Bosons with three-body repulsion on the diamond lattice at filling 2

Each site of the infinite diamond lattice holds any number of bosons, n = b†b. A site has 4 neighbours.
H = −Σ_⟨ij⟩ K_ij + Σ u_i, with K_ij = b_i†b_j + h.c. and u = −(3/2)n(n − 1) + (8/3)n(n − 1)(n − 2).
Bound e, the lowest energy per site at mean density ⟨n⟩ = 2.

Bounds and percentage ranges are rounded outwards (lower ends down, upper ends up). Gaps and other percentages come from the printed numbers.

Anderson's bound writes H as a sum of overlapping cluster Hamiltonians h, each at least its lowest level. Single bonds need no chemical potential here. Each h conserves N = Σ n, so small N can be diagonalized (levels at or near the minimum are rounded down, to certified floors). For the tail of large N, h is bounded by a sum of one-site floors, since ±K_ij ≤ n_i + n_j.
A bond has h = −K₁₂ + ¼(u₁ + u₂). On |2, 2⟩, |3, 1⟩, |4, 0⟩ (symmetrized) it is [−3/2, −2√3, 0; −2√3, 7/4, −2; 0, −2, 23/2]. For N = 0…5 the lowest levels are 0, −1, −2.41, −3.339, −3.7785, −2.574. For whole n the floor is (2/3)n³ − 2.375n² + (17/24)n ≥ 2n − 7.25 on each end, so h ≥ 2N − 14.5, which is at least −2.5 from N = 6 on. So e ≥ 2 × (−3.7785) ≥ −7.557.

For the star of bonds around a site, let h be 0.6u − 1.25n at the centre, plus the mean of 0.4u + 0.1n − 2K over its 4 neighbours. For N = 0…14 the lowest levels are 0, −1.798, −4.911, −5.767, −6.517, −7.154, −7.699, −8.147, −8.488, −8.693, −8.6989, −8.385, −7.687, −6.567, −4.928. For whole n the floor is 1.6n³ − 5.7n² + 0.85n ≥ 3n − 14.55 on the centre and (4/15)n³ − 0.95n² + (5/24)n ≥ 3n − 9.725 on each of 4 tips, so h ≥ 3N − 53.45, which is at least −8.45 from N = 15 on. The stars add up to H with u replaced by u − 1.15n, so e ≥ 2.3 − 8.6989 ≥ −6.399.

Trial states bound e from above. The best Gutzwiller product of one-site states that was found has probabilities P(0), P(1), … ≈ 0.016, 0.179, 0.600, 0.198, 0.007, <0.001, … with |⟨b⟩| = 1.19. From its unrounded amplitudes, on-site energy −0.10868 and hopping −5.64129 give e ≤ −5.749. Products of clusters of 2 sites, holding 1/4 of the bonds, give −5.799. Those of 4 sites, holding 3/8 of the bonds, give −5.825.

In the table, a cluster's bonds first have equal weights within a class, each with its share of its ends. Then each u, n and bond gets its own weight. The chemical potential is optimized for every entry. Sectors up to the listed N are certified one by one, on symmetric states, which hold the lowest level by Perron–Frobenius. A double star is a bond and every bond that touches it. An asterisk means that the tail's floor is reached, so a higher N could do better. Gaps from the reweighted bounds to −5.825 are relative to T = 5.68, the size of the hopping energy in the cluster product.
clusters | sites | N ≤ | states in the largest sector | e ≥ (equal) | e ≥ (reweighted) | gap | seconds
bonds | 2 | 24 | 13 | −7.557 | −7.557 | 30% | 0.06
stars | 5 | 15 | 295 | −6.426 | −6.399 | 10% | 0.4
hexagons | 6 | 18 | 2920 | −6.485 | −6.485 | 12% | 0.5
double stars | 8 | 23 | 56805 | −6.304* | −6.240* | 7.3% | 59

For the double stars, leaving the weights of n, of u or of the bonds unoptimized gives −6.263, −6.273 or −6.281. With all weights free, also making equivalent sites agree on every P(n) up to n = 5 gives −6.239. Thus −6.239 ≤ e ≤ −5.825, and the Gutzwiller bound is too high by 1.3% to 8.7% of T.

With the hopping scaled by s, using reweighted stars:
s | e ≥ | Gutzwiller e ≤ | its largest |⟨b⟩|
1/4 | −3.158 | −3.000 | 0
1/2 | −3.816 | −3.344 | 0.92
3/4 | −4.978 | −4.416 | 1.11
5/4 | −7.951 | −7.214 | 1.23
3/2 | −9.579 | −8.761 | 1.26
2 | −12.983 | −12.017 | 1.29
As e is concave in s, the true hopping energy at s = 1 is at least (−12.983 + 5.825)/1 = −7.158 and at most (−5.825 + 3.816)/0.5 = −4.018.